Gap of a valence-bond solid of spins 2, 3/2, 5/2 and 3

An infinite chain repeats the sites A, B, C, D, of spins 2, 3/2, 5/2, 3. H = Σhᵢ has 3P(7/2) on AB, 2P(3) + 2P(4) on BC, P(7/2) + P(9/2) + P(11/2) on CD and 4P(3) + 4P(4) + 4P(5) on DA, where P(J) projects two neighbours on total spin J. Bound the bulk gap Δ.

All bounds are rounded outwards (lower ones down, upper ones up). The percentage width comes from the printed bounds, as does the percentage after “at least”, which is rounded down.

The ground state Ω has n = 1, 2, 3, 3 spin-½ singlets on AB, BC, CD, DA, which caps J at 5/2, 2, 5/2, 2, and is unique by the AKLT argument. With x = Sᵢ·Sᵢ₊₁:
AB: J = 1/2, 3/2, 5/2, 7/2 has x = −9/2, −3, −1/2, 3, so h = (2x + 9)(x + 3)(2x + 1)/210
BC: J = 1, 2, 3, 4 has x = −21/4, −13/4, −1/4, 15/4, so h = −(4x + 21)(4x + 13)(x − 5)/630
CD: J = 1/2, 3/2, 5/2, 7/2, 9/2, 11/2 has x = −10, −17/2, −6, −5/2, 2, 15/2, so h = (x + 10)(2x + 17)(x + 6)(8x² − 86x + 215)/151200
DA: J = 1, 2, 3, 4, 5 has x = −8, −6, −3, 1, 6, so h = (x + 8)(x + 6)(3x² − 26x + 63)/630

Upper bounds. The single mode ΣuᵢSᵢᶻΩ is orthogonal to Ω. Sᵢᶻ raises a bond's total spin J by at most 1, so the bond costs K|uᵢ − uᵢ₊₁|², with K the product of the top J's probability, the mean squared matrix element and the first penalty. Correlations are ⟨SᵢᶻSⱼᶻ⟩ = (Sᵢ+1)(Sⱼ+1)/3 times −n/(n+2) for each bond between.
bond | J: probability | squared element | K | −n/(n+2)
AB | 1/2: 1/4, 3/2: 2/5, 5/2: 7/20 | 5/2 → 7/2: 8/21 | 2/5 | −1/3
BC | 1: 9/16, 2: 7/16 | 2 → 3: 32/45 | 28/45 | −1/2
CD | 1/2: 1/3, 3/2: 32/75, 5/2: 6/25 | 5/2 → 7/2: 10/7 | 12/35 | −3/5
DA | 1: 3/5, 2: 2/5 | 2 → 3: 6/5 | 48/25 | −3/5
For uᵢ = (−1)ⁱ a cell has energy 20696/1575 and squared norm 5495/141, so Δ ≤ 0.338. Multiplying uᵢ by 1, −1, −4, −3 on A, B, C, D changes these to 9008/225 and 32745/188, so Δ ≤ 0.230. Optimizing a plane wave that alters Ω's matrix-product tensors on 1, 2, 3 sites (29, 130, 604 parameters, 2 s) gives Δ ≤ 0.192, 0.165, 0.160 at a phase per cell of 0. On 2 sites, waves with Sᶻ = 0, 1, 2 give 0.165, 0.165, 0.541.

On three sites the penalized spins of the two bonds overlap by 6j symbols. The lowest sectors of h₁ + h₂ with several states in which both bonds can be penalized:
sites | total spin | bond spins | overlaps | least nonzero level
ABC | 2 | 7/2 × 3,4 | [[3√42/70,√10/70]] | (E − 2)(1225E² − 6125E + 6768) = 0, E = 1.648
ABC | 3 | 7/2 × 3,4 | [[3√35/35,1/7]] | (E − 2)(245E² − 1225E + 1062) = 0, E = 1.116
ABC | 4 | 7/2 × 3,4 | [[√231/21,√5/7]] | (E − 2)(49E² − 245E + 110) = 0, E = (35 − √785)/14
BCD | 2 | 3,4 × 7/2 | [[3√35/35], [1/7]] | (E − 2)(245E² − 735E + 354) = 0, E = 0.6027
BCD | 3 | 3,4 × 7/2,9/2 | [[√210/21,√231/42], [√66/21,√15/42]] | 343E⁴ − 2058E³ + 3934E² − 2541E + 330 = 0, E = 0.1714
BCD | 4 | 3,4 × 7/2,9/2,11/2 | [[√462/63,23√33/198,1/√22], [√22/7,5√77/154,1/√462]] | (E − 1)(E − 3)(147E² − 441E + 253) = 0, E = (63 − √933)/42
CDA | 3/2 | 7/2 × 3,4 | [[3√35/35,1/7]] | (E − 4)(245E² − 1225E + 708) = 0, E = 0.6669
CDA | 5/2 | 7/2,9/2 × 3,4,5 | [[29√210/630,13√2/42,√33/63], [√2310/126,√22/42,√3/126]] | (E − 4)(12005E⁴ − 120050E³ + 357602E² − 287385E + 39600) = 0, E = 0.1729
CDA | 7/2 | 7/2,9/2,11/2 × 3,4,5 | [[√7/14,11√165/210,√110/35], [5√14/28,89√330/4620,4√55/385], [√2/6,√(3/770),1/√13860]] | (E − 5)(7203E⁴ − 72030E³ + 231574E² − 257495E + 90750) = 0, E = 0.7393
DAB | 3/2 | 3 × 7/2 | [[√70/35]] | 35E² − 245E + 396 = 0, E = 2.533
DAB | 5/2 | 3,4 × 7/2 | [[3√35/35], [1/7]] | (E − 4)(245E² − 1715E + 2124) = 0, E = 1.608
DAB | 7/2 | 3,4,5 × 7/2 | [[√231/21], [√165/35], [1/√210]] | (E − 4)²(49E² − 343E + 198) = 0, E = (49 − √1609)/14
Over all sectors, listed or not, the nonzero levels are at least 0.4987 on ABC; 0.1713 on BCD; 0.1728 on CDA; 0.6348 on DAB. As H² ≥ Σ(hᵢ + hᵢ₊₁)² − Σhᵢ², and h² is at most its largest weight times h, H² ≥ γH holds with γ, set by DA, equal to 0.1728 + 0.6348 − 4, which is not positive.

Lower bounds. Let εₘ be the least nonzero level of m consecutive terms with open ends. Terms more than 1 apart commute, so their products are ≥ 0, and ‖h‖ ≤ 4. Squaring the block and adding its translates, as Knabe did, then gives Δ ≥ (mεₘ − 4)/(m − 1), which no length below makes positive. More flexibly, a semidefinite program makes Σᵢⱼhᵢhⱼ/(m − |i − j|) − γΣhᵢ/m + Y⊗1 − 1⊗Y ≥ 0 on the block, where Y acts on the excited states of m − 1 terms, within each total spin. Over all translates Y cancels and only distant products are missing, so H² ≥ γH and Δ ≥ γ.
m | largest matrix | εₘ ≥ | its total spin and sites | unknowns in Y | γ | seconds
2 | 5 | 0.1713 | 3, BCD | 9 | fails (≈ −1.4) | 0.09
3 | 18 | 0.1389 | 1, BCDA | 152 | fails (≈ −0.055) | 0.3
4 | 92 | 0.1600 | 3, ABCDA | 2752 | 0.117 | 9
5 | 462 | 0.1607 | 0, DABCDA | – | not run | 2

What mattered at m = 4. Each version of that inequality is limited by a worst block state (uncertified), whose products at distance 0, 1, … add up to about the best γ, in units of its energy. With Y = 0 it has 52, 27, 16, 5% of its energy on successive terms, whereas Y forces equal shares, on average over where the block starts.
version | % of its energy in the leading parts of h | products by distance | γ
Y = 0 | CD(7/2): 50, DA(3): 23, AB(7/2): 15, BC(3): 5, the rest: 7 | 2.187, −2.754, 0.291, 0.008 | none
no products beyond distance 1 | CD(7/2): 38, AB(7/2): 22, DA(3): 16, BC(3): 14, the rest: 10 | 2.217, −2.570 | none
full | CD(7/2): 64, BC(3): 14, DA(3): 10, AB(7/2): 8, the rest: 4 | 1.667, −1.767, 0.204, 0.014 | 0.117

So 0.117 ≤ Δ ≤ 0.160, a width of 27% of the upper bound. The bound from the best explicit u above is too high by at least 43%.